Bottom of the lowest band, from local energies, in a hexagonal lattice with plane group p6mm

A particle in the infinite continuum has H = −∇² + V, where

V = −1.5 C₁ − 1.5 C₂ − C₃
C₁ = cos(2x − y) + cos(x − 2y) + cos(x + y)
C₂ = cos 2x + cos 2y + cos(2x − 2y)
C₃ = cos 3x + cos 3y + cos(3x − 3y)

The coordinates are the phases bᵢ·r of the cell's reciprocal basis, so ∇² = ∂x² + ∂x∂y + ∂y², with energies in units of ħ²b₁²/2m. Reciprocal vectors G = (h, j) have integer entries, and |G|² = h² + hj + j². Bound the least energy E₀, which is measured from V's mean.

Bounds are rounded outwards (lower ones down, upper ones up). Percentages come from the printed numbers.

Term by term, V ≥ v = −(1.5×3 + 1.5×3 + 1×3) = −12. To improve on E₀ ≥ −12, write H = (∇ + ∇S)†·(∇ + ∇S) + ε, with S real and periodic. Here ε = V + ∇²S − |∇S|² is the local energy of exp(−S). The first term is nonnegative and annihilates exp(−S), so min ε ≤ E₀ ≤ max ε (Barta).

Build S from C₁, C₂ and C₃. Each symmetrized wave C below has −∇²C = tC, so its coefficient in ∇Cᵢ·∇Cⱼ is that in CᵢCⱼ times (tᵢ + tⱼ − t)/2.

wave | t | size at most
C₁ | 3 | 3
C₂ | 4 | 3
C₃ | 9 | 3
C₄ = cos x + cos y + cos(x − y) | 1 | 3
C₅ = cos(3x − 2y) + cos(3x − y) + cos(2x − 3y) + cos(2x + y) + cos(x − 3y) + cos(x + 2y) | 7 | 6
C₆ = cos(4x − 2y) + cos(2x − 4y) + cos(2x + 2y) | 12 | 3
C₇ = cos(4x − 3y) + cos(4x − y) + cos(3x − 4y) + cos(3x + y) + cos(x − 4y) + cos(x + 3y) | 13 | 6
C₈ = cos 4x + cos 4y + cos(4x − 4y) | 16 | 3
C₉ = cos(5x − 3y) + cos(5x − 2y) + cos(3x − 5y) + cos(3x + 2y) + cos(2x − 5y) + cos(2x + 3y) | 19 | 6
C₁₀ = cos(5x − 4y) + cos(5x − y) + cos(4x − 5y) + cos(4x + y) + cos(x − 5y) + cos(x + 4y) | 21 | 6
C₁₁ = cos 5x + cos 5y + cos(5x − 5y) | 25 | 3
C₁₂ = cos(6x − 3y) + cos(3x − 6y) + cos(3x + 3y) | 27 | 3
C₁₃ = cos 6x + cos 6y + cos(6x − 6y) | 36 | 3

C₁² = 3/2 + C₁ + C₃ + (1/2) C₆, so |∇C₁|² = 9/2 + (3/2) C₁ − (3/2) C₃ − (3/2) C₆
C₁C₂ = C₄ + (1/2) C₅ + (1/2) C₇, so ∇C₁·∇C₂ = 3 C₄ − (3/2) C₇
C₁C₃ = C₁ + C₆ + (1/2) C₁₀, so ∇C₁·∇C₃ = (9/2) C₁ − (9/4) C₁₀
C₂² = 3/2 + C₂ + C₆ + (1/2) C₈, so |∇C₂|² = 6 + 2 C₂ − 2 C₆ − 2 C₈
C₂C₃ = (1/2) C₄ + (1/2) C₅ + (1/2) C₉ + (1/2) C₁₁, so ∇C₂·∇C₃ = 3 C₄ + (3/2) C₅ − (3/2) C₉ − 3 C₁₁
C₃² = 3/2 + C₃ + C₁₂ + (1/2) C₁₃, so |∇C₃|² = 27/2 + (9/2) C₃ − (9/2) C₁₂ − (9/2) C₁₃

For S = s₁C₁ + s₂C₂ + s₃C₃, ε has mean −4.5 s₁² − 6 s₂² − 13.5 s₃², and its terms include C₁ times −1.5 − 3 s₁ − 1.5 s₁² − 9 s₁s₃, C₂ times −1.5 − 4 s₂ − 2 s₂² and C₃ times −1 − 9 s₃ + 1.5 s₁² − 4.5 s₃².

The coefficients −0.5, −0.375 and −1/9 would make ∇²S cancel V. Tuned for a term-by-term estimate, S = −0.14 C₁ − 0.11 C₃ gives
ε = −0.25155 − 1.248 C₁ − 1.5 C₂ − 0.03505 C₃ + 0.0294 C₆ + 0.0693 C₁₀ + 0.05445 C₁₂ + 0.05445 C₁₃.
The waves add up to at most 9.180 in size, so E₀ ≥ −9.44.

Tuned for the true minimum, S = −0.6 C₁ − 0.18 C₂ + 0.032 C₃ gives
ε = −1.828224 − 0.0672 C₁ − 0.8448 C₂ − 0.752608 C₃ − 0.61344 C₄ + 0.01728 C₅ + 0.6048 C₆ + 0.324 C₇ + 0.0648 C₈ − 0.01728 C₉ − 0.0864 C₁₀ − 0.03456 C₁₁ + 0.004608 C₁₂ + 0.004608 C₁₃.
Subdivision proves −5.42 ≤ ε ≤ 2.2 everywhere.

Since min ε is concave in S, it can be maximized numerically, and then proved by subdivision. The listed waves join S in order of their terms' sizes in the last ε above. The shortfall is measured from the upper end of −5.17315 ≤ E₀ ≤ −5.17314, which Ritz's method and a Schur complement give in 498 fully symmetric functions (the ground state is positive, so it has that symmetry).

waves in S | rounded coefficients of C₁, C₂, C₃ | E₀ ≥ | relative shortfall | time
C₁, C₂ and C₃ | −0.60, −0.18, 0.032 | −5.42 | 4.8% | 27 ms
+ C₄, C₇ | −0.17, −0.037, −0.030 | −5.190 | 0.33% | 0.2 s
+ C₆, C₈, C₁₀ | −0.032, −0.055, −0.054 | −5.1760 | 0.055% | 0.6 s

The dual of the first row minimizes the energy over densities subject only to the uncertainty relation ⟨−∇²⟩ ≥ (9/4) ⟨C₁⟩²/⟨9/2 + (3/2) C₁ − (3/2) C₃ − (3/2) C₆⟩ and those for other mixtures of C₁, C₂ and C₃. These means are uncertified:

mean of | relaxed density | ground state
C₁ | 2.1 | 2.3
C₂ | 2.1 | 2.1
C₃ | 1.5 | 1.4
−∇² | 2.4 | 3.0

Second-order perturbation theory gives −1.5²×(3/2)/3 − 1.5²×(3/2)/4 − 1²×(3/2)/9 ≈ −2.135, which is provably too high, by about 59% of |E₀|.